Spin conditions in density-matrix bounds: ClSiP with Si–Cl at 4.1 Å, (6e, 6o)

The model geometry is linear, with these bond lengths in Å: Si–P 1.95; Si–Cl 2.03. From there Si–Cl is set to 4.1 Å, the pieces moving rigidly. H is the Coulomb Hamiltonian of 6 electrons in the 6 natural orbitals of a CASSCF/cc-pVDZ solution, averaged equally over ³B₁ and ¹A₁, with 20 inner orbitals (12 a₁, 4 b₁, 4 b₂) kept full. This finite model is defined by its integrals in double precision, and its lower bounds say nothing about the continuum.

Orbitals (C2v labels; main atomic weights):
1 (b₂): π(Si–P); P 3p 62%, Si 3p 37%
2 (a₁): σ(Si–P, Si–Cl); Si 3p 42%, P 3p 34%
3 (b₁): π(Si–P); P 3p 63%, Si 3p 36%
4 (a₁): Cl 3pσ
5 (b₂): π*(Si–P); Si 3p 61%, P 3p 38%
6 (b₁): π*(Si–P); Si 3p 63%, P 3p 36%

The determinant Φ with occupations |221100⟩ and unpaired spins up lies at −1089.0502 hartree. E is H's lowest triplet eigenvalue, in millihartree (mEh) from there, and −E will be called the correlation energy. How much does each way of imposing the spin tighten the lower bound, and can the bounds order the triplet and the singlet of this H?

Energy bounds are rounded outwards (lower ones down, upper ones up). The gaps and percentages that follow come from the printed numbers.

⟨H⟩ is linear in the one- and two-electron density matrices (the moments), so its minimum under conditions that every state obeys is a lower bound, here certified in interval arithmetic. The minimizing moments are called the optimum. With annihilators a, occupations n = a†a and their total N, ⟨B†B⟩ ≥ 0 for any linear combination B of monomials aa (D), a†a† (Q) or a†a (G). For aaa (T1) or a†aa (T2), the three-electron terms cancel in ⟨B†B + BB†⟩ ≥ 0. T2′ is ⟨B†B + CC†⟩ ≥ 0, where C is of type a†aa and B adds single annihilators to it.

Full CI (48 ³B₁ functions) gives a state Ψ with the leading weights |221100⟩ 0.916, |211200⟩ 0.028, |021120⟩ 0.024, |120111⟩ 0.016, |220101⟩ 0.0052, |121110⟩ 0.0025 and occupations 1.927, 1.962, 0.977, 1.030, 0.075, 0.030. Another triplet lies only about 0.58 mEh higher, so an optimum may resemble a mixture of states more than Ψ. Ψ proves E ≤ −35.795 and is numerically exact, so a lower bound's gap to that is its own slack. The lowest singlet (¹A₁, led by |212100⟩ 0.724, |222000⟩ 0.134) is at most −36.554, the lowest quintet (⁵A₁, led by |211101⟩ 0.566, |112110⟩ 0.393) is at most 65.5 and the lowest septet (⁷A₁, led by |111111⟩ 1.00) is at most 173.8.

With only ⟨X(N − 6)⟩ = 0, for X = 1 or a†a, every spin is admitted, so the singlet caps the bound at −36.554. ⟨X(S_z − 1)⟩ = 0 admits every S ≥ 1. ⟨S²⟩ = 2 on spin-averaged moments admits mixtures, such as 2/3 singlet and 1/3 quintet (2/3×0 + 1/3×6 = 2). Those trial states give 2/3×(−36.554) + 1/3×65.5 ≈ −2.5, which is above E, so this mixture does no harm. One can also fix ⟨S²⟩ together with any S_z of the triplet. In the top component, S_z = 1, which is Ψ's and has 4 ↑ and 2 ↓ electrons, ⟨S₋S₊⟩ = 2 − 1×2 = 0, so ⟨XS₊⟩ = 0 as well.

Lower bounds on E, with gaps over the correlation energy:
imposed | moments | DQG | DQG+T1 | DQG+T1+T2′ | seconds | ⟨S²⟩ at DQG
no spin | 120 | −50.12 (40%) | −42.85 (20%) | −38.16 (6.6%) | 0.07/0.1/0.5 | 1.69
S², averaged | 120 | −50.07 (40%) | −42.74 (19%) | −37.83 (5.7%) | 0.08/0.1/0.4 | 2.00
S_z = 1 alone | 276 | −43.18 (21%) | −39.01 (9.0%) | −36.264 (1.3%) | 0.2/0.4/1.7 | 2.13
S², S_z = 0 | 276 | −49.90 (39%) | −42.50 (19%) | −37.744 (5.4%) | 0.1/0.3/1.1 | 2.00
S², S_z = 1, S₊ | 276 | −42.03 (17%) | −38.75 (8.3%) | −36.095 (0.84%) | 0.2/0.3/1.2 | 2.00

The top component closes 56% of the averaged DQG gap.

With S_z = 1 alone, the DQG optimum breaks ⟨XS₊⟩ = 0 for X = a†₃↓a₃↑.
term of XS₊ | Ψ | that optimum
a†₁↑a†₃↓a₃↑a₁↓ | −0.001 | 0.023
a†₂↑a†₃↓a₃↑a₂↓ | 0.000 | 0.007
n₃↓ − n₃↑n₃↓ | 0.001 | 0.032
a†₃↓a†₄↑a₄↓a₃↑ | 0.000 | −0.001
a†₃↓a†₅↑a₅↓a₃↑ | 0.000 | 0.001
a†₃↓a†₆↑a₆↓a₃↑ | 0.000 | −0.002
sum | 0.000 | 0.060

Even in the top component, the DQG optimum violates T1, for example on orbitals 1 [π(Si–P)] and 5 [π*(Si–P)]. For B = a₅↑a₁↓a₁↑ (braces are anticommutators), {B†, B} = n₁↑n₁↓n₅↑ + (1−n₁↑)(1−n₁↓)(1−n₅↑) = 1 − n₁↑ − n₁↓ − n₅↑ + n₁↑n₁↓ + n₁↑n₅↑ + n₁↓n₅↑ has the mean 0.002 in Ψ, but −0.014 in that optimum. Alone, this inequality gives E ≥ −41.88, closing 2.4% of the gap.

There too, the DQG optimum violates T2, for example on orbitals 1, 3 [π(Si–P)] and 5, 6 [π*(Si–P)]. Take B₁ = a†₃↑a₁↓a₁↑ and B₂ = a†₆↑a₅↑a₁↓.
rounded mean of | Ψ | DQG
{B₁†, B₁} = n₁↑n₁↓(1−n₃↑) + (1−n₁↑)(1−n₁↓)n₃↑ = n₃↑ + n₁↑n₁↓ − n₁↑n₃↑ − n₁↓n₃↑ | 0.030 | 0.042
{B₂†, B₂} = n₁↓n₅↑(1−n₆↑) + (1−n₁↓)(1−n₅↑)n₆↑ | 0.014 | −0.002
{B₁†, B₂} = −[n₁↓ + (1−n₁↓)]a†₁↑a†₆↑a₅↑a₃↑ = −a†₁↑a†₆↑a₅↑a₃↑ | 0.019 | 0.034
The last column's −0.002 for B₂ is already impossible, and the cross term makes it worse. For B = B₁ − B₂, ⟨B†B + BB†⟩ = 0.042 − 0.002 − 2×0.034 = −0.028, against 0.006 in Ψ. Alone, this 2×2 block gives E ≥ −41.73, closing 4.8% of the gap.

With averaged moments, the DQG optimum violates T1, for example on orbitals 3 [π(Si–P)] and 6 [π*(Si–P)]. For B = a₆↑a₃↓a₃↑, {B†, B} = n₃↑n₃↓n₆↑ + (1−n₃↑)(1−n₃↓)(1−n₆↑) = 1 − n₃↑ − n₃↓ − n₆↑ + n₃↑n₃↓ + n₃↑n₆↑ + n₃↓n₆↑ has the mean 0.012 in the averaged Ψ, but −0.019 in that optimum.

The singlet is bounded with averaged moments and ⟨S²⟩ = 0. With the top component's bounds and the two trial energies, that encloses its height above the triplet.
conditions | singlet ≥ | at least | at most
DQG | −48.82 | −48.82 − (−35.795) = −13.025 | −36.554 − (−42.03) = 5.476
DQG+T1 | −42.43 | −42.43 − (−35.795) = −6.635 | −36.554 − (−38.75) = 2.196
DQG+T1+T2′ | −37.641 | −37.641 − (−35.795) = −1.846 | −36.554 − (−36.095) = −0.459
DQG+T1+T2′ proves that the singlet is the lower of the two in these orbitals.